Three-index conditions on a few orbitals: carbonyl fluoride (COF₂) with C–F at 1.6 Å, (8e, 8o)

The model geometry is planar C2v, with these bond lengths in Å: each C–F 1.32; C–O 1.16. Angle: F1–C–F2 107°. From there C–F1 and C–F2 are set to 1.6 Å, the pieces moving rigidly. H is the Coulomb Hamiltonian of 8 electrons in the 8 natural orbitals of a ¹A₁ CASSCF/def2-SVP solution, with 12 inner orbitals (6 a₁, 1 a₂, 1 b₁, 4 b₂) kept full. This finite model is defined by its integrals in double precision, and its lower bounds say nothing about the continuum.

Orbitals (C2v labels; main atomic weights):
1 (a₁): σ(C–O); O 2p 64%, C 2s 19%
2 (a₁): σ(C–F); F 2p 58%, C 2s 20%
3 (b₁): π(C–O); O 2p 65%, C 2p 34%
4 (b₂): σ(C–F); F 2p 79%, C 2p 18%
5 (a₁): σ*(C–F); F 2p 39%, C 2s 38%
6 (b₁): π*(C–O); C 2p 60%, O 2p 33%
7 (b₂): σ*(C–F); C 2p 56%, F 2p 18%, non-valence 12%
8 (a₁): σ*(C–O); C 2p 34%, O 2p 20%, O 2s 15%, non-valence 14%

The determinant Φ with occupations |22220000⟩ lies at −311.2409 hartree. E is H's lowest singlet eigenvalue, in millihartree (mEh) from there, and −E will be called the correlation energy. On which orbitals must T1 and T2′ be imposed to mend the DQG lower bound?

Energy bounds are rounded outwards (lower ones down, upper ones up). The gaps and percentages that follow come from the printed numbers.

⟨H⟩ is linear in the one- and two-electron density matrices (the moments), so its minimum under conditions that every state obeys is a lower bound, here certified in interval arithmetic. The minimizing moments are called the optimum. With annihilators a, occupations n = a†a and their total N, ⟨B†B⟩ ≥ 0 for any linear combination B of monomials aa (D), a†a† (Q) or a†a (G). For aaa (T1) or a†aa (T2), the three-electron terms cancel in ⟨B†B + BB†⟩ ≥ 0. T2′ is ⟨B†B + CC†⟩ ≥ 0, where C is of type a†aa and B adds single annihilators to it. The moments are spin-invariant, and obey the sum rules ⟨X(N − 8)⟩ = ⟨XS_z⟩ = 0 for X = 1 or a†a.

Full CI (492 ¹A₁ functions) gives a state Ψ with the leading weights |22220000⟩ 0.902, |21211010⟩ 0.023, |22020200⟩ 0.021, |22202000⟩ 0.019, |20222000⟩ 0.0099, |12120101⟩ 0.0078 and occupations 1.982, 1.947, 1.941, 1.928, 0.089, 0.059, 0.037, 0.017. Ψ proves E ≤ −157.533 and is numerically exact, so a lower bound's gap to that is its own slack. DQG gives E ≥ −171.28 in 0.09 s, a gap of 13.747 mEh, or 8.7% of the correlation energy.

Restricted to k orbitals, T1 and T2′ are matrices with one row for each operator, or k(2k² − k + 1) spin-adapted rows. The DQG optimum, with (uncertified) occupations 1.978, 1.943, 1.930, 1.923, 0.097, 0.069, 0.040, 0.020, violates them by over 10⁻⁵ on 5 of the 28 pairs, 37 of the 56 triples and 68 of the 70 quadruples of orbitals. An eigenvalue is the least value of a condition's mean square over B with coefficients of norm 1. Each line below adds the conditions on one of the most violated sets to DQG, or on all sets of a size at once, as separate matrices.
orbitals | rows | lowest eigenvalue | E ≥ | DQG gap closed
{5,7} | 14 | −0.0029 | −170.88 | 2.9%
{1,6} | 14 | −0.0020 | −171.25 | 0.2%
{2,3,4} | 48 | −0.0050 | −171.07 | 1.5%
{3,6,7} | 48 | −0.0047 | −171.04 | 1.7%
{5,6,7} | 48 | −0.0039 | −170.87 | 3.0%
{3,4,6,7} | 116 | −0.0073 | −170.80 | 3.5%
{1,2,3,4} | 116 | −0.0066 | −170.88 | 2.9%
{2,3,5,6} | 116 | −0.0061 | −170.44 | 6.1%
{1,2,5,8} | 116 | −0.0052 | −170.30 | 7.1%
all pairs | 392 | – | −170.82 | 3.3%
all triples | 2688 | – | −169.61 | 12%
all quadruples | 8120 | – | −166.47 | 35%

Now grow the best of those quadruples, 1 [σ(C–O)], 2 [σ(C–F)], 5 [σ*(C–F)] and 8 [σ*(C–O)], by adding each time the orbital that exposes the lowest eigenvalue. The DQG optimum violates T1 on the set. Take B₁ = a₈↑a₅↑a₂↑ and B₂ = a₈↑a₅↑a₁↑ (braces are anticommutators).
rounded mean of | Ψ | DQG
{B₁†, B₁} = n₂↑n₅↑n₈↑ + (1−n₂↑)(1−n₅↑)(1−n₈↑) = 1 − n₂↑ − n₅↑ − n₈↑ + n₂↑n₅↑ + n₂↑n₈↑ + n₅↑n₈↑ | 0.0069 | 0.0040
{B₂†, B₂} = n₁↑n₅↑n₈↑ + (1−n₁↑)(1−n₅↑)(1−n₈↑) | 0.0010 | 0.0001
{B₁†, B₂} = [n₅↑n₈↑ − (1−n₅↑)(1−n₈↑)]a†₂↑a₁↑ = −(1 − n₅↑ − n₈↑)a†₂↑a₁↑ | −0.0009 | −0.0021
In the last column the cross term's size exceeds the Cauchy–Schwarz limit √(0.0040×0.0001) = 0.0006. For B = B₁ + 2B₂, ⟨B†B + BB†⟩ = 0.0040 + 4×0.0001 − 4×0.0021 = −0.0040, against 0.0073 in Ψ.
The DQG optimum violates T2′ on the set. Take B₁ = a†₂↑a₅↑a₁↑ and B₂ = a†₂↑a₈↑a₁↑.
rounded mean of | Ψ | DQG
{B₁†, B₁} = n₁↑(1−n₂↑)n₅↑ + (1−n₁↑)n₂↑(1−n₅↑) = n₂↑ − n₁↑n₂↑ + n₁↑n₅↑ − n₂↑n₅↑ | 0.0260 | 0.0233
{B₂†, B₂} = n₁↑(1−n₂↑)n₈↑ + (1−n₁↑)n₂↑(1−n₈↑) | 0.0030 | 0.0013
{B₁†, B₂} = [n₁↑(1−n₂↑) − (1−n₁↑)n₂↑]a†₅↑a₈↑ = (n₁↑ − n₂↑)a†₅↑a₈↑ | −0.0046 | −0.0064
In the last column the cross term's size exceeds the Cauchy–Schwarz limit √(0.0233×0.0013) = 0.0055. For B = B₁ + 3B₂, ⟨B†B + BB†⟩ = 0.0233 + 9×0.0013 − 6×0.0064 = −0.0034, against 0.0254 in Ψ. With 116 rows on {1,2,5,8} (0.1 s), E ≥ −170.30: 7.1% of the DQG gap is closed.

Adding orbital 3, 4, 6 or 7 would expose an eigenvalue of −0.0024, −0.0048, −0.0038 or −0.0041, so 4 [σ(C–F)] is next. The previous optimum violates T1 on the enlarged set. Take B₁ = a₄↓a₄↑a₂↑ and B₂ = a₅↓a₅↑a₂↑.
rounded mean of | Ψ | optimum
{B₁†, B₁} = n₂↑n₄↑n₄↓ + (1−n₂↑)(1−n₄↑)(1−n₄↓) = 1 − n₂↑ − n₄↑ − n₄↓ + n₂↑n₄↑ + n₂↑n₄↓ + n₄↑n₄↓ | 0.9389 | 0.9413
{B₂†, B₂} = n₂↑n₅↑n₅↓ + (1−n₂↑)(1−n₅↑)(1−n₅↓) | 0.0219 | 0.0212
{B₁†, B₂} = [n₂↑ + (1−n₂↑)]a†₄↑a†₄↓a₅↓a₅↑ = a†₄↑a†₄↓a₅↓a₅↑ | −0.1351 | −0.1448
In the last column the cross term's size exceeds the Cauchy–Schwarz limit √(0.9413×0.0212) = 0.1413. For B = B₁ + 6B₂, ⟨B†B + BB†⟩ = 0.9413 + 36×0.0212 − 12×0.1448 = −0.0331, against 0.1061 in Ψ.
The previous optimum violates T2′ on the enlarged set. For B = a†₄↑a₈↑a₁↑, {B†, B} = n₁↑(1−n₄↑)n₈↑ + (1−n₁↑)n₄↑(1−n₈↑) = n₄↑ − n₁↑n₄↑ + n₁↑n₈↑ − n₄↑n₈↑ has the mean 0.0022 in Ψ, but −0.0012 in that optimum. With 230 rows on {1,2,4,5,8} (0.2 s), E ≥ −168.83: 18% of the DQG gap is closed.

Adding orbital 3, 6 or 7 would expose an eigenvalue of −0.0052, −0.0058 or −0.0065, so 7 [σ*(C–F)] is next. The previous optimum violates T1 on the enlarged set. For B = a₇↑a₅↑a₄↑, {B†, B} = n₄↑n₅↑n₇↑ + (1−n₄↑)(1−n₅↑)(1−n₇↑) = 1 − n₄↑ − n₅↑ − n₇↑ + n₄↑n₅↑ + n₄↑n₇↑ + n₅↑n₇↑ has the rounded mean 0.000 in Ψ, but −0.002 in that optimum.
The previous optimum violates T2′ on the enlarged set. For B = a†₇↓a₇↑a₅↑, {B†, B} = n₅↑n₇↑(1−n₇↓) + (1−n₅↑)(1−n₇↑)n₇↓ = n₇↓ + n₅↑n₇↑ − n₅↑n₇↓ − n₇↑n₇↓ has the mean 0.001 in Ψ, but −0.003 in that optimum. With 402 rows on {1,2,4,5,7,8} (0.4 s), E ≥ −165.00: 46% of the DQG gap is closed.

Adding orbital 3 or 6 would expose an eigenvalue of −0.0050 or −0.0051, so 6 [π*(C–O)] is next. With 644 rows on {1,2,4,5,6,7,8} (0.6 s), E ≥ −163.45: 57% of the DQG gap is closed.

Orbital 3 [π(C–O)] comes last. With 968 rows on {1,2,3,4,5,6,7,8} (1.2 s), E ≥ −157.920: 97% of the DQG gap is closed, and 0.387 mEh (0.25% of the correlation energy) is left.

Leaving one orbital out loses part of the full gain, from DQG to T1 and T2′ on all orbitals:
orbital | occupation in Ψ | E ≥ | share of the full gain lost
1 [σ(C–O)] | 1.982 | −164.25 | 47%
2 [σ(C–F)] | 1.947 | −166.01 | 61%
3 [π(C–O)] | 1.941 | −163.45 | 41%
4 [σ(C–F)] | 1.928 | −161.35 | 26%
5 [σ*(C–F)] | 0.089 | −165.29 | 55%
6 [π*(C–O)] | 0.059 | −163.31 | 40%
7 [σ*(C–F)] | 0.037 | −161.04 | 23%
8 [σ*(C–O)] | 0.017 | −163.35 | 41%

So 7 of the 8 orbitals, with 67% of the rows, bring 59% of what all 8 gain.